A nuclear rotor with a frozen quasiparticle at spin 21/2: bounds from sums of squares

A rigid core with rotational constants a_k = 3, 6, 1 carries a fixed angular momentum j = (0, 0, 11/2). Its energy is Σ a_k (S_k − j_k)², less the constant 30.25. On the 22 states of S = 21/2, with [S_x, S_y] = iS_z,
H = 3 S_x² + 6 S_y² + S_z² − 11 S_z.
Bound the lowest eigenvalue E.

Bounds are rounded outwards (lower ones down, upper ones up). Gaps and percentages come from the printed numbers, unless stated otherwise.

A coherent state along the unit vector n has ⟨S_x²⟩ = 105 n_x² + 5.25, so ⟨H⟩ = 315 n_x² + 630 n_y² + 105 n_z² − 115.5 n_z + 52.5. At n = (0, 0, 1), E ≤ 42.00. At the unrounded minimum the curvatures of ⟨H⟩/S are 51.00 and 111.0, so harmonic fluctuations would lower its 42.000 by (√111.0 − √51.00)²/4, to 39.120 (uncertified). With m the projection on the unrounded best n, the states m = 19/2 and 17/2 lie 81.0 and 155 above m = 21/2, and |⟨21/2|H|17/2⟩| ≈ 21.7. Mixing m ≥ 17/2 gives E ≤ 39.010, m ≥ 13/2 gives E ≤ 38.852 and m ≥ 5/2 gives E ≤ 38.844.

Berezin–Lieb. H is an integral over coherent-state projectors, which resolve the identity, of a function found by S_x → 11.5 n_x and S_x² → 11.5·12 n_x² − 5.75. So E is at least that function's minimum on the sphere. The function is 414 n_x² + 828 n_y² + 138 n_z² − 126.5 n_z − 57.5. Adding −74.52 (n² − 1) and completing squares, E ≥ −57.5 + 74.52 − 63.25²/63.48 ≥ −46.01.

Real squares. Adding −0.5 times the Casimir S_x² + S_y² + S_z² = 120.75 gives H − 60.375 = 2.5 S_x² + 5.5 S_y² + 0.5 S_z² − 11 S_z. Completing each square, E ≥ 60.375 − 5.5²/0.5 ≥ −0.13. Equality would need the sharp values S_x = 0, S_y = 0 and S_z = 11, against ΔS_x ΔS_y ≥ |⟨S_z⟩|/2 = 5.5.

Complex squares are positive too, and bring in the commutators:
A = 2.3559 S_x + 3.552 iS_y, A†A = 5.55026481 S_x² + 12.616704 S_y² − 8.3681568 S_z,
B = 0.3559 S_z − 3.724, B†B = 0.12666481 S_z² − 2.6507432 S_z + 13.868176.
With −0.6441 times the Casimir,
H − 77.775075 = 2.3559 S_x² + 5.3559 S_y² + 0.3559 S_z² − 11 S_z = A†A/2.3559 + B†B/0.3559 + r S_y² − 3.724²/0.3559,
where r = 5.3559 − 3.552²/2.3559 ≈ 0.00054 > 0. So E ≥ 77.775075 − 3.724²/0.3559 ≥ 38.808.

Diagonalization gives E ≤ 38.84352, which is about 3.16 below the best coherent state's 42.000. Gaps are shares of that 3.16. The ground state's unrounded moments give ⟨A†A/2.3559⟩ ≈ 0.00042, ⟨B†B/0.3559⟩ ≈ 0.033 and ⟨r S_y²⟩ ≈ 0.0019. The harmonic estimate is too high by 8.7%. The best sums of squares of polynomials of degree d in the spin give these bounds, beside the (uncertified) moments of their dual solutions. Each row has its own certificate, which isn't printed, so d = 1 can beat the rounded squares above.
d | operators | E ≥ | gap | ⟨S_x²⟩ | ⟨S_y²⟩ | ⟨S_z²⟩ | ⟨S_z⟩ | time
1 | 4 | 38.81044 | 1.0% | 7.89 | 3.47 | 109.40 | 10.46 | 20 ms
2 | 9 | 38.84349 | 0.00095% | 7.85 | 3.48 | 109.42 | 10.46 | 50 ms
exact | – | 38.84351 | – | 7.85 | 3.48 | 109.42 | 10.46 | –

For other spins, with the linear terms multiplied by S/10.5, the energy, that scale and each method's gap are below. The row S = 21/2 uses the figures above, and the others unrounded ones.
S | E ≤ | scale | Berezin–Lieb | real squares | d = 1 | d = 2
5/2 | 10.08 | 0.882 | 2579% | 1029% | 150% | 2.0%
5 | 19.74 | 1.57 | 2680% | 1171% | 1.3% | ≤0.01%
21/2 | 38.85 | 3.16 | 2685% | 1233% | 1.0% | 0.00095%
21 | 67.31 | 6.20 | 2684% | 1262% | 0.61% | ≤0.01%
42 | 92.72 | 12.3 | 2680% | 1275% | 0.33% | ≤0.01%